A correlation in the lattice gas on the star (3.12.12) lattice with two types of bond

The infinite star (3.12.12) lattice has sites A to F in each cell (x,y). With a bare letter meaning cell 0, the bonds of type 1 are the translates of A–B, A–C, A–F(0,−1), B–C, B–E(−1,0) and C–D; those of type 2 are the translates of D–E, D–F and E–F. Each site holds n = 0 or 1 particles. The Boltzmann weight has a factor (5/2)^(nᵢnⱼ) for each bond of type 1 and (1/4)^(nᵢnⱼ) for each bond of type 2. Bound ⟨nᵢnⱼ⟩ on sites B and C, averaged over the lattice's symmetries, in any periodic Gibbs state.

Bounds are rounded outwards (lower ones down, upper ones up), and the gaps between them come from the printed numbers.

Averaging over lattice symmetries keeps a state Gibbs. In a Gibbs state any finite set of free sites has Boltzmann probabilities given its boundary (the Dobrushin–Lanford–Ruelle equations), but the boundary's distribution is unknown. So any quantity's average lies between its least and greatest conditional mean, and terms that average to zero by symmetry may be added to it first. The tables give these conditional means, with one boundary state for each distinct row of means, and in each ⟨X⟩ is the wanted average.

Let site 0 = A be free, with the boundary 1 = B, 2 = C, 3 = F(0,−1). Take X = (n₀n₁ + n₀n₂)/2, Y = n₀ and V = (n₁ + n₂)/2. By symmetry ⟨Y⟩ = ⟨V⟩.
boundary | odds 0:1 | X | Y | V | X + (10/7)(Y − V) | X + (6/5)(Y − V)
000 | 1:1 | 0 | 1/2 | 0 | 0.714 | 0.600
001 | 2:5 | 0 | 5/7 | 0 | 1.020 | 0.857
010 | 2:5 | 5/14 | 5/7 | 1/2 | 65/98 | 0.614
011 | 4:25 | 25/58 | 25/29 | 1/2 | 0.948 | 0.866
110 | 4:25 | 25/29 | 25/29 | 1 | 0.665 | 0.697
111 | 8:125 | 125/133 | 125/133 | 1 | 0.854 | 577/665
X + (10/7)(Y − V) is least at 010, so ⟨X⟩ ≥ 65/98. X + (6/5)(Y − V) is greatest at 111, so ⟨X⟩ ≤ 577/665.

Let sites 0 = F(0,−1) and 1 = A be free, with the boundary 2 = D(0,−1), 3 = E(0,−1), 4 = B, 5 = C. Take X = (n₁n₄ + n₁n₅)/2, Y = n₁ and V = (n₄ + n₅)/2. By symmetry ⟨Y⟩ = ⟨V⟩.
boundary | odds 00:01:10:11 | X | Y | V | X + (24/17)(Y − V) | X + (14/11)(Y − V)
0000 | 2:2:2:5 | 0 | 7/11 | 0 | 0.898 | 98/121
0001 | 4:10:4:25 | 35/86 | 35/43 | 1/2 | 0.850 | 0.807
0011 | 8:50:8:125 | 175/191 | 175/191 | 1 | 0.798 | 0.8096
0100 | 8:8:2:5 | 0 | 13/23 | 0 | 0.798 | 0.719
0101 | 16:40:4:25 | 13/34 | 13/17 | 1/2 | 0.756 | 0.719
0111 | 32:200:8:125 | 65/73 | 65/73 | 1 | 0.736 | 0.751
1100 | 32:32:2:5 | 0 | 37/71 | 0 | 0.736 | 0.663
1101 | 64:160:4:25 | 185/506 | 185/253 | 1/2 | 0.692 | 0.660
1111 | 128:800:8:125 | 925/1061 | 925/1061 | 1 | 733/1061 | 0.709
X + (24/17)(Y − V) is least at 1111, so ⟨X⟩ ≥ 733/1061. X + (14/11)(Y − V) is greatest at 0000, so ⟨X⟩ ≤ 98/121.

Using every such identity gives a linear program for the boundary states' probabilities. Each row below adds one set of free sites, which replaces any that it contains. Gaps are relative to |⟨nᵢnⱼ⟩|, which is 0.756 at the last row's midpoint.
region added | unknowns | ⟨nᵢnⱼ⟩ ≥ | ⟨nᵢnⱼ⟩ ≤ | gap | time
each single site | 12 | 0.747 | 0.769 | 2.9% | 0.01 s
A, B | 12 | 0.7517 | 0.7592 | 0.99% | <0.01 s
D, E | 12 | 0.7544 | 0.7586 | 0.56% | <0.01 s
F(0,−1), A | 22 | 0.7544 | 0.7585 | 0.54% | 0.01 s
A, B, C | 20 | 0.7548 | 0.7574 | 0.34% | 0.01 s
D, E, F | 18 | 0.7548 | 0.7573 | 0.33% | 0.01 s
A, B, C, D | 14 | 0.7552 | 0.7568 | 0.21% | <0.01 s
D(−1,0), E(−1,0), A, B, C | 20 | 0.75575 | 0.75595 | 0.026% | 0.01 s
D(−1,0), E(−1,0), F(−1,0), A, B, C | 10 | 0.75577 | 0.75595 | 0.024% | <0.01 s
A, B, C, D, F, A(0,1), B(0,1) | 42 | 0.755850 | 0.755873 | 0.0030% | 0.05 s

In row 10, the range is [0.6946, 0.8277] from one region and its own symmetries alone, [0.7557, 0.7560] with identities between single sites and [0.7558, 0.7559] with those between pairs. With the weight (5/2)^(nᵢnⱼ) changed to w^(nᵢnⱼ), row 10 gives [0.3880, 0.3881] at w = 4/3, [0.5223, 0.5224] at w = 5/3, [0.9127, 0.9129] at w = 4 and [0.9671, 0.9672] at w = 6.